20 particles with the Riesz repulsion 1/r² in a periodic 3D cell

20 identical classical particles lie in a periodic cell of volume 20, which is a 1 : 1 : √2 box. They and their images interact by v(r) = 1/r², in a uniform neutralizing background. Enclose e₀, the least value of the energy per particle e.

Bounds, including those on the frustration, are rounded outwards (lower ones down, upper ones up). Gaps come from the printed bounds.

The edges are 2.418, 2.418, 3.42, and the wave exp(2πik·x) with indices (n₁ n₂ n₃) has k² = q/11.696, where q = 2n₁² + 2n₂² + n₃². Take Ewald's split v = s + w with s = ∫ exp(−τr²) dτ over τ > π, and let a hat denote the Fourier transform. Then e = b + ½ Σ s(r) + ½ Σ m ŵ(k). The first sum is over a particle's partners and images, averaged over particles, and the second over k ≠ 0, with m = |Σ exp(2πik·x)|²/400. The constant is b = [−ŝ(0) − w(0)]/2 = −4.71238898. Both sums are nonnegative, so e₀ ≥ −4.713.

A Bravais lattice fits if its reciprocal basis has integer indices with determinant ±20. The best found are:
basis | q | first three r (partners) | ½ Σ s | ½ Σ m ŵ | e, at most
(1 2 2) (1 2 −2) (2 −1 2) | 14, 14, 14 | 1.081 (4), 1.147 (8), 1.529 (4) | 0.092691153 | 0.084225888 | −4.53547193
(1 2 1) (2 −1 2) (2 −1 −2) | 11, 14, 14 | 1.047 (4), 1.081 (4), 1.297 (4) | 0.1083 | 0.1003 | −4.5037
(2 0 2) (0 2 2) (0 2 −3) | 12, 12, 17 | 0.967 (2), 1.108 (4), 1.209 (4) | 0.1114 | 0.0984 | −4.5025
(1 0 3) (1 −2 −2) (1 2 −2) | 11, 14, 14 | 1.004 (4), 1.185 (2), 1.209 (2) | 0.11290 | 0.10127 | −4.4982
None of 304 numerical descents beats the first.

Following Delsarte and Yudin, move a function g(x) = Σ g_k cos(2πk·x)/20 from the first sum to the second. Both stay nonnegative if g lies below s summed over images and g_k ≥ −ŵ(k), and the bound rises by [g₀ − g(0)]/2. Linear programs find g, and Taylor bounds on boxes prove the inequality. Gaps are relative to the 0.177 between b and the upper bound. Unused waves have g_k = 0, so their ½ Σ m ŵ is dropped, which is listed for the best trial on the same scale. The relaxed (dual) optimum can give an unused wave an impossible m ≤ −0.002, and the first with k² < 5.5 is named.
q up to | waves | lower bound | gap | dropped | violated | seconds
4 | 20 | −4.695 | 90% | 48% | m(1 1 1) = −0.49 | 0.2
8 | 48 | −4.640 | 59% | 48% | m(0 0 3) = −0.39 | 0.3
14 | 122 | −4.5757 | 23% | 8.0% | m(2 2 1) = −0.046 | 0.4
27 | 318 | −4.53822 | 1.6% | under 0.1% | m(1 1 5) = −0.079 | 1.1
42 | 584 | −4.53547744 | 0.0031% | under 0.1% | – | 2.1 (second of two passes)
57 | 918 | −4.53547214 | 0.00012% | under 0.1% | – | 1.1 (second of two passes)
So −4.53547214 ≤ e₀ ≤ −4.53547193. The smallest gaps also reflect the solver's tolerance, which tightens from row to row.

Some waves of the best certificate, with m averaged over those related by symmetry (uncertified; 0 means zero within the solvers' tolerance):
indices | number | q | k | ŵ | ŵ + g_k | m, relaxed | m, trial
(0 0 1) | 2 | 1 | 0.292 | 4.98 | 5.14 | 0 | 0
(1 0 0) | 4 | 2 | 0.414 | 2.28 | 2.36 | 0 | 0
(1 0 1) | 8 | 3 | 0.506 | 1.27 | 1.29 | 0 | 0
(1 1 2) | 8 | 8 | 0.827 | 0.145 | 0.0955 | 0 | 0
(2 0 0) | 4 | 8 | 0.827 | 0.145 | 0.0775 | 0 | 0
(0 0 3) | 2 | 9 | 0.877 | 0.0999 | 0.0792 | 0 | 0
(2 0 1) | 8 | 9 | 0.877 | 0.0999 | 0.0438 | 0 | 0
(2 1 0) | 8 | 10 | 0.925 | 0.0695 | 0.011 | 0 | 0
(1 0 3) | 8 | 11 | 0.970 | 0.0488 | 0.016 | 0 | 0
(2 1 1) | 16 | 11 | 0.970 | 0.0488 | 1.5×10⁻⁵ | 0 | 0
(2 0 2) | 8 | 12 | 1.013 | 0.0345 | 1.2×10⁻⁵ | 0 | 0
(1 1 3) | 8 | 13 | 1.054 | 0.0245 | 5.0×10⁻⁵ | 0 | 0
(2 1 2) | 16 | 14 | 1.094 | 0.0175 | 0 | 0.50 | 0.50
(0 0 4) | 2 | 16 | 1.170 | 0.00905 | 0 | 1 | 1
(2 2 0) | 4 | 16 | 1.170 | 0.00905 | 7.4×10⁻⁶ | 0 | 0
(2 0 3) | 8 | 17 | 1.206 | 0.00654 | 4.9×10⁻⁶ | 0 | 0
(2 2 1) | 8 | 17 | 1.206 | 0.00654 | 8.9×10⁻⁶ | 0 | 0
(1 0 4) | 8 | 18 | 1.241 | 0.00474 | 1.1×10⁻⁵ | 0 | 0
(3 0 0) | 4 | 18 | 1.241 | 0.00474 | 1.6×10⁻⁵ | 0 | 0
(2 1 3) | 16 | 19 | 1.275 | 0.00345 | 0.00050 | 0 | 0

The infinite fcc crystal has e = −4.53718472. This cell provably frustrates it, by between 0.00171 and 0.00172 per particle.